Hydrogen in a lens-shaped cavity and an electric field

Hard paraboloids keep an electron to r + z < 2 and r − z < 4, with H = −½∇² − 1/r − 0.2z, in atomic units. Enclose E, the lowest level with L_z = 2, in the 3D continuum.

Bounds are rounded outwards (lower ones down, upper ones up), as are the least and greatest ratios before they are added. Gaps come from the printed numbers.

The cavity runs from z = −2 to 1, so the free atom gives E ≥ −1/18 − 0.2.

With ξ = r + z, η = r − z and ψ = (x + iy)² f(ξ)g(η), r(H − ε)ψ/ψ = α(ξ) + β(η) − 1, where
  αf = −ξf″ − 3f′ + (−0.05ξ² − ½εξ)f,
  βg = −ηg″ − 3g′ + (0.05η² − ½εη)g.
For positive f and g that vanish at the wall, min α + min β ≥ 1 proves E ≥ ε, and max α + max β ≤ 1 proves E ≤ ε, since (H − ε)ψ/ψ then has one sign (Barta). Put ξ = 2t in f and η = 4t in g, with derivatives in t from now on. When a quotient's numerator and denominator are expanded in t^j(1 − t)^(n − j), it is a weighted mean of the ratios of their coefficients.

At ε = 2.9:
  αf = −½t f″ − 1.5f′ − (2.9t + 0.2t²)f, and a finite α needs f″(1) = −3f′(1),
  f = (1 − t)(24 − 9t − 9t² + 4t³) = 24 − 33t + 13t³ − 4t⁴,
  α = (49.5 − 20.1t − 26.7t² + 27.9t³ − 9.8t⁴ − 0.8t⁵)/(24 − 9t − 9t² + 4t³),
  with ratios 49.5/24 ≈ 2.063, 227.4/111 ≈ 2.049, 387.9/195 ≈ 1.989, 322.2/163 ≈ 1.977, 133/65 ≈ 2.046, 20/10 ≈ 2.000.
  βg = −0.25t g″ − 0.75g′ − (5.8t − 0.8t²)g, and a finite β needs g″(1) = −3g′(1),
  g = (1 − t)(5 + 10t − 2t² − 13t³ + 6t⁴) = 5 + 5t − 12t² − 11t³ + 19t⁴ − 6t⁵,
  β = (−3.75 − 8.75t + 7.5t² − 32.9t³ + 73.8t⁴ − 45.2t⁵ + 4.8t⁶)/(5 + 10t − 2t² − 13t³ + 6t⁴),
  with ratios −3.75/5 ≈ −0.750, −31.25/40 ≈ −0.781, −92.5/123 ≈ −0.752, −165.4/179 ≈ −0.924, −123.65/130 ≈ −0.951, −32.55/45 ≈ −0.723, −4.5/6 ≈ −0.750.
Since 1.97 − 0.96 > 1, E ≥ 2.9.

At ε = 3.3:
  αf = −½t f″ − 1.5f′ − (3.3t + 0.2t²)f,
  f = (1 − t)(9 − 2t − 5t² + 2t³) = 9 − 11t − 3t² + 7t³ − 2t⁴,
  α = (16.5 − 1.2t − 19.2t² + 16.9t³ − 5.6t⁴ − 0.4t⁵)/(9 − 2t − 5t² + 2t³),
  with ratios 16.5/9 ≈ 1.833, 81.3/43 ≈ 1.891, 141/77 ≈ 1.831, 117.1/65 ≈ 1.802, 48.3/26 ≈ 1.858, 7/4 ≈ 1.750.
  βg = −0.25t g″ − 0.75g′ − (6.6t − 0.8t²)g,
  g = (1 − t)(1 + 4t + t² − 7t³ + 3t⁴) = 1 + 3t − 3t² − 8t³ + 10t⁴ − 3t⁵,
  β = (−2.25 − 2.85t + 8.15t² − 29.65t³ + 47t⁴ − 25.4t⁵ + 2.4t⁶)/(1 + 4t + t² − 7t³ + 3t⁴),
  with ratios −2.25/1 ≈ −2.250, −16.35/10 ≈ −1.635, −39.85/36 ≈ −1.107, −70.55/57 ≈ −1.238, −55.3/43 ≈ −1.286, −15.5/15 ≈ −1.033, −2.6/2 ≈ −1.300.
Since 1.90 − 1.03 < 1, E ≤ 3.3.

Polynomials fitted to flatten α and β do better, and are checked exactly. Numerical solutions guide the fits and each ε. The ranges are taken at ε ≈ E, and gaps are relative to the rise 3.08 above the free level. Degree 2 gave no enclosure.
degree | range of α | range of β | lower | upper | relative gap | seconds
3 | 0.71 | 1.3 | 2.8 | 4.2 | 0.45 | 0.1
4 | 0.022 | 0.52 | 2.85 | 3.35 | 0.16 | 0.2
6 | 2.0e-4 | 0.026 | 3.013 | 3.031 | 0.0058 | 0.1
8 | 6.7e-7 | 6.0e-4 | 3.02129 | 3.02172 | 1.4e-4 | 0.1
11 | 2.0e-9 | 7.2e-7 | 3.02150256 | 3.02150307 | 1.7e-7 | 0.2
15 | 2.8e-14 | 6.9e-11 | 3.021502811121 | 3.021502811172 | 1.7e-11 | 0.3
α and β approach the separation constants 1.964 and −0.964 (uncertified).

Varying the limit on r + z:
limit on r + z | lower | upper
1.4 | 4.363511 | 4.363512
1.8 | 3.378547 | 3.378548
2 | 3.021502 | 3.021503
2.8 | 2.066920 | 2.066921